An electron around a charged core in a spherical shell: local-energy bounds

In effective atomic units, H = −½∇² − 1/r acts in the 3D continuum region 3 < r < 9, with ψ = 0 on both walls. Bound E, the lowest level with ℓ = 1, from both sides. Levels are counted within that sector.

Bounds, including intermediate ones, are rounded outwards (lower ones down, upper ones up). Gaps and shortfalls come from the printed numbers.

Since −1/r ≥ −1/3, and the lowest level without it is at least 0.1676, E ≥ −0.1658. Removing the walls at r = 3 and 9 lowers every level, to the Coulomb level n = 1 + 1 = 2, so E ≥ −1²/(2·2²) = −0.1250. A share 0.86 of the kinetic energy holds −1/r above its level n = 2, −0.125/0.86. The other 0.14 sees the empty cavity, whose lowest level exceeds 0.1676, so E ≥ 0.14·0.1676 − 0.125/0.86 ≥ −0.1219.

Put r = 3 + 6x and write the radial function as f(x)/r. On 0 < x < 1,
  Hf = [−(1 + 4x + 4x²)f″ − (16 + 48x)f]/(72 + 288x + 288x²).
The boundary conditions are f(0) = 0 and f(1) = 0. If f > 0 inside, E lies between the extremes of the local energy e = Hf/f (Barta). For e to stay finite, f needs f″(0) = 0 and f″(1) = 0.

For f = a₀ + a₁x + a₂x² + a₃x³ + a₄x⁴ that means a₀ = 0, a₂ = 0, a₀ + a₁ + a₂ + a₃ + a₄ = 0 and a₂ + 3a₃ + 6a₄ = 0, so f = x − 2x³ + x⁴ = x(1 − x)(1 + x − x²). Then e = (−1 − 4x + 4x² + 12x³)/(18 + 90x + 126x² − 72x⁴), which is least at x = 0 and greatest at x = 1, so −1/18 ≤ E ≤ 11/162.

Degree 5 allows:
  f = x(1 − x)(6 + 6x − 10x² + 3x³) = 6x − 16x³ + 13x⁴ − 3x⁵,
  f′ = 6 − 48x² + 52x³ − 15x⁴,
  f″ = −96x + 156x² − 60x³,
  (72 + 288x + 288x²)·Hf = −60x² + 76x³ + 176x⁴ − 336x⁵ + 144x⁶,
  e = (−15x + 4x² + 48x³ − 36x⁴)/(108 + 540x + 684x² − 234x³ − 504x⁴ + 216x⁵).
Expand both polynomials in x^j(1 − x)^(5 − j):
j | numerator | denominator | ratio
0 | 0 | 108 | 0.0000
1 | −15 | 1080 | −0.0139
2 | −56 | 3924 | −0.0143
3 | −30 | 6138 | −0.0049
4 | 12 | 3780 | 0.0032
5 | 1 | 810 | 0.0012
The denominators are positive, so f has no other zero and e is a weighted mean of the ratios. Rows 2 and 4 prove −0.0143 ≤ E ≤ 0.0032. Subdivision sharpens that to −0.0105 ≤ E ≤ 0.0016, with e least near x = 0.21.

Degree 10 does better:
  f = x(1 − x)(52 + 52x − 83x² − 13x³ + 81x⁴ − 81x⁵ + 49x⁶ − 18x⁷ + 3x⁸) = 52x − 135x³ + 70x⁴ + 94x⁵ − 162x⁶ + 130x⁷ − 67x⁸ + 21x⁹ − 3x¹⁰,
  f′ = 52 − 405x² + 280x³ + 470x⁴ − 972x⁵ + 910x⁶ − 536x⁷ + 189x⁸ − 30x⁹,
  f″ = −810x + 840x² + 1880x³ − 4860x⁴ + 5460x⁵ − 3752x⁶ + 1512x⁷ − 270x⁸,
  (72 + 288x + 288x²)·Hf = −22x − 96x² + 160x³ − 660x⁴ + 1596x⁵ − 568x⁶ − 2648x⁷ + 4062x⁸ − 2088x⁹ + 120x¹⁰ + 144x¹¹,
  e = (−11 − 59x + 21x² − 309x³ + 489x⁴ + 205x⁵ − 1119x⁶ + 912x⁷ − 132x⁸ − 72x⁹)/(1872 + 9360x + 11988x² − 4932x³ − 10908x⁴ + 6876x⁵ + 1764x⁶ − 5256x⁷ + 4572x⁸ − 2160x⁹ + 432x¹⁰).
Expand both polynomials in x^j(1 − x)^(10 − j):
j | numerator | denominator | ratio
0 | −11 | 1872 | −0.005876
1 | −169 | 28080 | −0.006019
2 | −1005 | 180468 | −0.005569
3 | −3585 | 652572 | −0.005494
4 | −8352 | 1469592 | −0.005683
5 | −12380 | 2160288 | −0.005731
6 | −11848 | 2111544 | −0.005611
7 | −7649 | 1361988 | −0.005616
8 | −3245 | 557820 | −0.005817
9 | −753 | 131544 | −0.005724
10 | −75 | 13608 | −0.005511
Rows 1 and 3, rounded outwards, prove −0.006019 ≤ E ≤ −0.005493. Subdivision sharpens that to −0.005899 ≤ E ≤ −0.005511, with e least near x = 0.02.

The next level in the sector is Δ ≈ 0.409 higher. Polynomials fitted to flatten e about a numerical solution's energy, checked exactly, give:
degree | lower | upper | gap/Δ | seconds
6 | −0.0098 | −0.0008 | 0.022 | 0.008
8 | −0.00594 | −0.00537 | 0.0014 | 0.01
10 | −0.005685 | −0.005648 | 9.0e-5 | 0.02
12 | −0.0056682 | −0.0056651 | 7.6e-6 | 0.02
15 | −0.005666674 | −0.005666595 | 1.9e-7 | 0.03

At E ≈ −0.005667 the eigenfunction's series begins x − 2.60x³ + 1.33x⁴ + 2.03x⁵, and f/52 begins x − 2.60x³ + 1.35x⁴ + 1.81x⁵. The printed f of degree 10 has ⟨r⟩ ≈ 5.889, against 5.889 for the eigenfunction (both uncertified). Its bounds are 9.5e-4 Δ apart, while its mean energy is only 1.2e-9 Δ above E (from unrounded values). The comparison bounds fall short of the best upper bound by 0.39 Δ (potential's minimum), 0.29 Δ (free atom) and 0.28 Δ (shared kinetic energy).

Local-energy bounds on the lowest level at four values of ℓ:
ℓ | lower | upper
0 | −0.03823 | −0.03822
1 | −0.00567 | −0.00566
2 | 0.05721 | 0.05722
3 | 0.14648 | 0.14649
So E lies above the lowest level of ℓ = 0, and below every level of ℓ = 2 and 3.